Rydberg blockade on a ring of 26, at detuning Δ = 1

26 atoms are numbered around a ring, and atoms up to three places apart are blockaded. No such pair may be doubly excited. In units of half the Rabi frequency, H = −Σ σˣᵢ − Δk on the allowed configurations, where k counts excited atoms and Δ = 1. Bound the lowest energy E₀.

Bounds, including those on Hψ/ψ, ⟨k⟩ and the cliques' levels, are rounded outwards (lower ones down, upper ones up). Widths come from the printed bounds.

Keeping the blockade only inside the cliques {1,2,25,26}, {3,4}, {5,6,7,8}, {9,10,11,12}, {13,14,15,16}, {17,18,19,20}, {21,22,23,24} enlarges the space, which can only lower the energy. Each clique is then a superatom whose drive grows as √size, with lowest level −(1 + √(1 + 4×4))/2 > −2.562 and −(1 + √(1 + 4×2))/2 = −2, so E₀ ≥ −6×2.562 − 2 = −17.372.

Off-diagonal elements are ≤ 0, so E₀ ≥ min Hψ/ψ for any ψ > 0 (Barta). The N(k) configurations with k excitations leave at most F(k) atoms free to be excited. Take ψ = 0.61ᵏ. Then Hψ/ψ (last column) is lowest for an excited set that leaves the most free:
k | N | such a set | its free atoms | F | −k/0.61 − k − 0.61F ≥
0 | 1 | {} | {1…26} | 26 | −15.86
1 | 26 | {1} | {5…23} | 19 | −14.23
2 | 247 | {1,5} | {9…23} | 15 | −14.43
3 | 1040 | {1,5,9} | {13…23} | 11 | −14.63
4 | 1859 | {1,5,9,13} | {17…23} | 7 | −14.83
5 | 1092 | {1,5,9,13,17} | {21,22,23} | 3 | −15.03
6 | 91 | {1,5,9,13,17,21} | {} | 0 | −15.84
So this ψ gives E₀ ≥ −15.86. From above, ψ = 0.55ᵏ weights the rows by N×0.3025ᵏ ≈ 1, 7.87, 22.6, 28.8, 15.6, 2.77, 0.0697. The unrounded weights give ⟨k⟩ ≥ 2.745, so E₀ ≤ −(1 + 2/0.55)⟨k⟩ ≤ −12.72.

Now let ψ be any function of k. Barta gives E₀ ≥ −14.77 if every ratio r(k) = ψ(k+1)/ψ(k) has F(k)r(k) ≤ 14.77 − k − k/r(k−1). Rounding each down:
  r(0) = 14.77/26 → 0.568
  r(1) = (14.77 − 1 − 1/0.568)/19 → 0.632
  r(2) = (14.77 − 2 − 2/0.632)/15 → 0.64
  r(3) = (14.77 − 3 − 3/0.64)/11 → 0.643
  r(4) = (14.77 − 4 − 4/0.643)/7 → 0.649
  r(5) = (14.77 − 5 − 5/0.649)/3 → 0.688
and finally 14.77 − 6 − 6/0.688 ≈ 0.049 ≥ 0. This is a tridiagonal eigenproblem with squared off-diagonals (k+1)F(k) = 26, 38, 45, 44, 35, 18. Rayleigh's upper bound replaces F(k) by its mean (k+1)N(k+1)/N(k), giving 26, 2²×247/26 ≈ 38.0, 3²×1040/247 ≈ 37.9, 4²×1859/1040 ≈ 28.6, 5²×1092/1859 ≈ 14.7, 6²×91/1092 ≈ 3.00.

Barta's and Rayleigh's bounds, each optimized separately, with parameters counted after symmetry and widths relative to the 6.895 that driving provably gains below −6:
  ψ(k), from the two tridiagonal eigenvalues (6 parameters): [−14.7622, −12.7620], 29%
  × a factor per free atom (7 parameters): [−13.3641, −12.8750], 7.1%
  × pair factors at distance 2 in the blockade graph (9 parameters, 0.1 s): [−13.0858, −12.8830], 2.9%
  eigenvector (all 4356 configurations): [−12.8951, −12.8950]

Elsewhere ψ(k) gives [−5.01, −4.91] at Δ = −4, [−11.54, −10.28] at Δ = 0, [−18.71, −15.92] at Δ = 2 and [−120.90, −120.15] at Δ = 20. For large Δ the ends approach −6Δ − 18/Δ and −6Δ − 3.00/Δ.